A moment bootstrap for the t–J model on the square lattice of coupled ladders at n = 1/2

Spin-½ electrons move on an infinite two-dimensional lattice with sites A and B in each cell, and the operators c are projected so that no site is doubly occupied. Each cell's bonds, with the far end's cell offset in brackets, are of three types:
  α (in ladders): A–B, with t = 1, J = 0.2
  β (in ladders): A–A(0,1), B–B(0,1), with t = 1, J = 0.2
  γ (between ladders): B–A(1,0), with t = 0.7, J = 0.1
Each site has four bonds.

  H = Σ_bonds [−t T_ij + J(S_i·S_j − (1/4) n_i n_j)],

with T_ij = Σ_σ (c†_iσ c_jσ + h.c.), n_i = n_i↑ + n_i↓ and S_i the spin at i. There are n = 1/2 electrons per site, or 1 per cell, and e is the ground-state energy per site. Which families of operators raise the lower bound on e most?

Bounds on e are rounded outwards (lower ones down, upper ones up), and a tiny safety margin can shift even round values. Gaps and percentages come from the rounded bounds.

For any operators O_a, the matrix ⟨O_a† O_b⟩ is positive semidefinite. The expectation values (moments) of a ground state averaged over the symmetries of H obey this. So the least energy of all symmetric moments that do, and that have the given density, is a lower bound, which a sum of squares certifies. Sites are named by position, so B10 is site B of cell (1,0). The equation of motion
  [c↑(A11), H] = −0.7 c↑(B01) − [c↑(A10) + c↑(B11) + c↑(A12)] − 0.025 n(B01) c↑(A11) + 0.05(S(B01)·σ c(A11))↑ + 0.35 n(A11) c↑(B01) − 0.7(S(A11)·σ c(B01))↑ − 0.05 [n(A10) + n(B11) + n(A12)] c↑(A11) + 0.1([S(A10) + S(B11) + S(A12)]·σ c(A11))↑ + 0.5 n(A11) [c↑(A10) + c↑(B11) + c↑(A12)] − (S(A11)·σ [c(A10) + c(B11) + c(A12)])↑
suggests which O to try, with σ the Pauli matrices.

Positive density matrices on single bonds, kept throughout, give e ≥ −1.8501. At that optimum the amplitudes g = ⟨c†_i↑ c_j↑⟩ around a site have Σg² = 4 × 0.250² ≈ 0.250, above Pauli's limit ⟨n↑⟩(1 − ⟨n↑⟩) = 0.250 × 0.750 ≈ 0.188. Operators are taken from windows: those of radius 0 to 3, counted in bonds, around the sites A00 B00 A01 hold 3, 10, 21 and 36 sites. Taking as O every c_i and c†_i in the largest window gives −1.1550. That optimum has Σg² = 0.145² + 2 × 0.155² + 0.124² ≈ 0.084. The site is empty, spin up or spin down with probabilities 0.500, 0.250 and 0.250, and Cauchy–Schwarz limits Σg² to 0.500 × 0.250 ≈ 0.125. With windows of radius 0, 1, 2 and 3 this bound is −1.8501, −1.2409, −1.1805 and −1.1550.

Upper bounds come from trial states. Uncorrelated sites, filled at random, have energy −7/320. A Fermi sea with one fixed spin direction on each site (a net spin of 0.25 per site) gives e ≤ −0.7618. Separate strips holding 7/8 of the bonds, in matrix-product states of bond dimension 120, give e ≤ −0.8479. A gap is the distance from a lower bound to −0.8479, relative to the energy −7/320 + 0.8479 ≈ 0.8260 gained over the uncorrelated sites.

Each round now tries every remaining family and keeps the best. One-site operators fill the window of radius 2, and the others that of radius 1, which has 12 bonds. Here a pair i, j is a bond; l is two bonds from i; ñ_i = n_i − 2/3. Adjoints and all spin components are included. The 5-site ρ is the density matrix of the sites A00 B00 A01 B01 A10. Trials above a size limit were skipped. Each entry is the rise of the rounded lower bound, in percent of the distance 0.3071 from −1.1550 to the upper bound, and 0 stands for anything under 0.05.
family | new moments at first | round 1 | round 2 | round 3
{n_i, S_i, c†_i c_j} | 246 | 10.3 | 0.6 | 0.9
c_i c_j | 54 | 0 | 0 | 0
ñ_i c_j | 211 | 23.2 | 1.4 | not tried
S_i c_j | 287 | 55.6 | kept | kept
S_i S_j | 71 | 0 | 0 | 0
ñ_i ñ_j | 29 | 0 | 0 | 0
c_i c_l | 110 | 0 | 0 | 0
S_i c_l | 498 | 3.6 | 3.2 | kept
S_i S_l | 131 | 0 | 0 | 0
5-site ρ | 528 | 13.4 | 0.6 | 0.8
Most of what ñ_i c_j offered in round 1 is also supplied by S_i c_j. Most of what 5-site ρ offered in round 1 is also supplied by S_i c_j.

In the ladder each row adds to those above it. The last columns are some uncertified means at one optimum. Sums and limits use their unrounded values.
added | moments | largest matrix | seconds for this solve alone | lower bound | gap | T_ij on α | S_i·S_j on α | T_ij on β | S_i·S_j on β | T_ij on γ | Σg² | its Cauchy–Schwarz limit
bonds only | 10 | 2 | <0.1 | −1.8501 | 121% | 1.000 | 0.000 | 1.000 | 0.000 | 1.000 | 0.250 | 0.125
c_i | 66 | 36 | <0.1 | −1.1550 | 37% | 0.582 | −0.157 | 0.618 | −0.143 | 0.498 | 0.084 | 0.125
S_i c_j | 353 | 60 | 0.3 | −0.9844 | 17% | 0.534 | −0.060 | 0.548 | −0.034 | 0.415 | 0.066 | 0.125
S_i c_l | 1120 | 94 | 2 | −0.9745 | 15% | 0.525 | −0.050 | 0.544 | −0.031 | 0.415 | 0.065 | 0.125
{n_i, S_i, c†_i c_j} | 1317 | 94 | 3 | −0.9717 | 15% | 0.523 | −0.052 | 0.538 | −0.032 | 0.411 | 0.064 | 0.125

From the bound −0.9717 after round 3, leaving out S_i c_j costs 0.1274; c_i costs 0.1010; S_i c_l costs 0.0110; {n_i, S_i, c†_i c_j} costs 0.0028.

The gap 0.1238 of the best bound splits among the terms of H by the difference of their uncertified means:
term | coefficient per site | mean in the bound | in the best trial state | part of the gap
T_ij on α bonds | −0.5 | 0.5229 | 0.6003 | −0.039
S_i·S_j on α bonds | 0.1 | −0.0519 | −0.1089 | −0.006
T_ij on β bonds | −1 | 0.5384 | 0.4647 | 0.074
T_ij on γ bonds | −0.35 | 0.4108 | 0.1377 | 0.096
Five smaller terms, not listed, make up −0.001.

Result: −0.9717 ≤ e ≤ −0.8479, a gap of 15%. The best mean-field energy found, −0.7618, is too high by 0.0861 to 0.2099.